Weighted Anderson clusters for the spin-(1, ½, 1) Heisenberg triangular tube

Each cell n ∈ ℤ has spins aₙ, bₙ and cₙ of lengths 1, ½ and 1 (ħ = 1), and

H = Σₙ [aₙ·aₙ₊₁ + bₙ·bₙ₊₁ + cₙ·cₙ₊₁ + 1.5 (aₙ·bₙ + bₙ·cₙ + aₙ·cₙ)].

Bound the ground-state energy per cell, e, by sharing each coupling among its copies in a finite cluster, equally and then optimally.

Gaps come from the printed, rounded bounds.

If the translates of K add up to H, then e is at least K's lowest level. All bounds are verified and rounded outwards. On the consecutive sites a₁, b₁, c₁, a₂, b₂, c₂ (written a₁…c₂), equal shares give

K = a₁·a₂ + b₁·b₂ + c₁·c₂ + (3/4) (a₁·b₁ + a₂·b₂ + b₁·c₁ + b₂·c₂ + a₁·c₁ + a₂·c₂).

The lowest sectors of K begin at −6.287 for total spin 0 (9 multiplets), −5.398 for 1 (21), −3.841 for 2 (21) and −1.659 for 3 (13). So e ≥ −6.287.

On b₁…b₃, equal shares give

K = a₂·a₃ + (1/2) (b₁·b₂ + b₂·b₃) + c₁·c₂ + (3/4) (a₂·b₂ + a₃·b₃ + b₁·c₁ + b₂·c₂) + (3/2) a₂·c₂.

The lowest sectors of K begin at −6.622 for total spin ½ (30 multiplets), −5.755 for 3/2 (42), −4.528 for 5/2 (34) and −2.643 for 7/2 (18). So e ≥ −6.622.

The lowest multiplet has ⟨a₂·b₂⟩ = −0.11 and ⟨a₃·b₃⟩ = −0.92; ⟨b₁·c₁⟩ = −0.92 and ⟨b₂·c₂⟩ = −0.11. To first order, moving part of a positive coupling to a copy with a higher mean raises the level. Optimizing and rounding gives

K = a₂·a₃ + 0.5 b₁·b₂ + 0.5 b₂·b₃ + c₁·c₂ + 1.5 a₂·b₂ + 1.5 b₂·c₂ + 1.5 a₂·c₂.

The lowest sectors of K begin at −6.07001 for total spin ½, −5.583 for 3/2, −4.962 for 5/2 and −3.219 for 7/2. So e ≥ −6.071. This cluster's −6.064 in the table below uses the shares before rounding.

Matrix-product states of bond dimension χ give e ≤ −4.536 (χ = 2), −4.861 (χ = 4), −5.031 (χ = 8), −5.081 (χ = 16), −5.108 (χ = 32) and −5.113 (χ = 48). For 8 of the 13 clusters tried, picked by their results, the table has the lower bound with equal shares, that level's total spin, and the bound with optimized shares. A gap is the distance to −5.113 as a fraction of |e| ≈ 5.113.

cluster | spins | states | equal shares | total spin | gap | optimized | gap | time
a₁…c₂ | 6 | 324 | −6.287 | 0 | 23% | −6.287 | 23% | 0.03 s
b₁…b₃ | 7 | 648 | −6.622 | ½ | 30% | −6.064 | 19% | 0.06 s
a₁…a₃ | 7 | 972 | −5.870 | 1 | 15% | −5.852 | 14% | 0.2 s
c₁…c₃ | 7 | 972 | −5.870 | 1 | 15% | −5.852 | 14% | 0.2 s
a₁…b₃ | 8 | 1944 | −5.998 | ½ | 17% | −5.648 | 10% | 0.2 s
c₁…a₄ | 8 | 2916 | −5.588 | 2 | 9.3% | −5.587 | 9.3% | 0.2 s
b₁…a₄ | 9 | 5832 | −5.741 | 3/2 | 12% | −5.377 | 5.2% | 0.4 s
a₁…a₄ | 10 | 17496 | −5.460 | ½ | 6.8% | −5.349 | 4.6% | 1 s

So −5.349 ≤ e ≤ −5.113. The lower bound comes from the row a₁…a₄, whose shares are listed below. On a₁…b₃ optimizing gains 0.350. With the rest kept equal, reweighting aₙ·aₙ₊₁ and bₙ·bₙ₊₁ alone recovers 37% of the unrounded gain; aₙ·bₙ, bₙ·cₙ and aₙ·cₙ alone, 99.5% (separate gains need not add up).

On a₁…a₄, the rounded shares below, listed from left to right, prove e ≥ −5.349. At the optimum, some state of the lowest level gives all copies of a term one mean. The means are uncertified.

term | copies' means at equal shares | new shares | common mean at the optimum | trial state
aₙ·aₙ₊₁ | −1.40, −1.12, −1.44 | 0.24, 0.48, 0.28 | −1.231 | −1.145
bₙ·bₙ₊₁ | −0.49, −0.41 | 0.51, 0.49 | −0.441 | −0.388
cₙ·cₙ₊₁ | −1.26, −1.26 | 0.48, 0.52 | −1.254 | −1.145
aₙ·bₙ | 0.12, −0.07, 0.17 | 0.15, 0.88, 0.47 | −0.159 | −0.178
bₙ·cₙ | −0.52, −0.27, −0.67 | 0.12, 0.99, 0.39 | −0.219 | −0.178
aₙ·cₙ | −1.34, −1.16, −1.12 | 0.11, 0.92, 0.47 | −1.238 | −1.269

With coupling J on aₙ·bₙ, bₙ·cₙ and aₙ·cₙ, the cluster b₁…b₃ has these rounded best shares. The upper bounds use χ ≤ 16.

J | equal-share bound | shares of bₙ·bₙ₊₁ | aₙ·bₙ | bₙ·cₙ | e ≥ | e ≤
0.375 | −4.660 | 0.5, 0.5 | 0.3, 0.075 | 0.1, 0.275 | −4.654 | −3.479
0.75 | −5.065 | 0.5, 0.5 | 0.7, 0.05 | 0.1, 0.65 | −5.023 | −3.948
2.25 | −8.528 | 0.5, 0.5 | 2.25, 0 | 0, 2.25 | −7.307 | −6.354
3 | −10.514 | 0.5, 0.5 | 3, 0 | 0, 3 | −8.638 | −7.705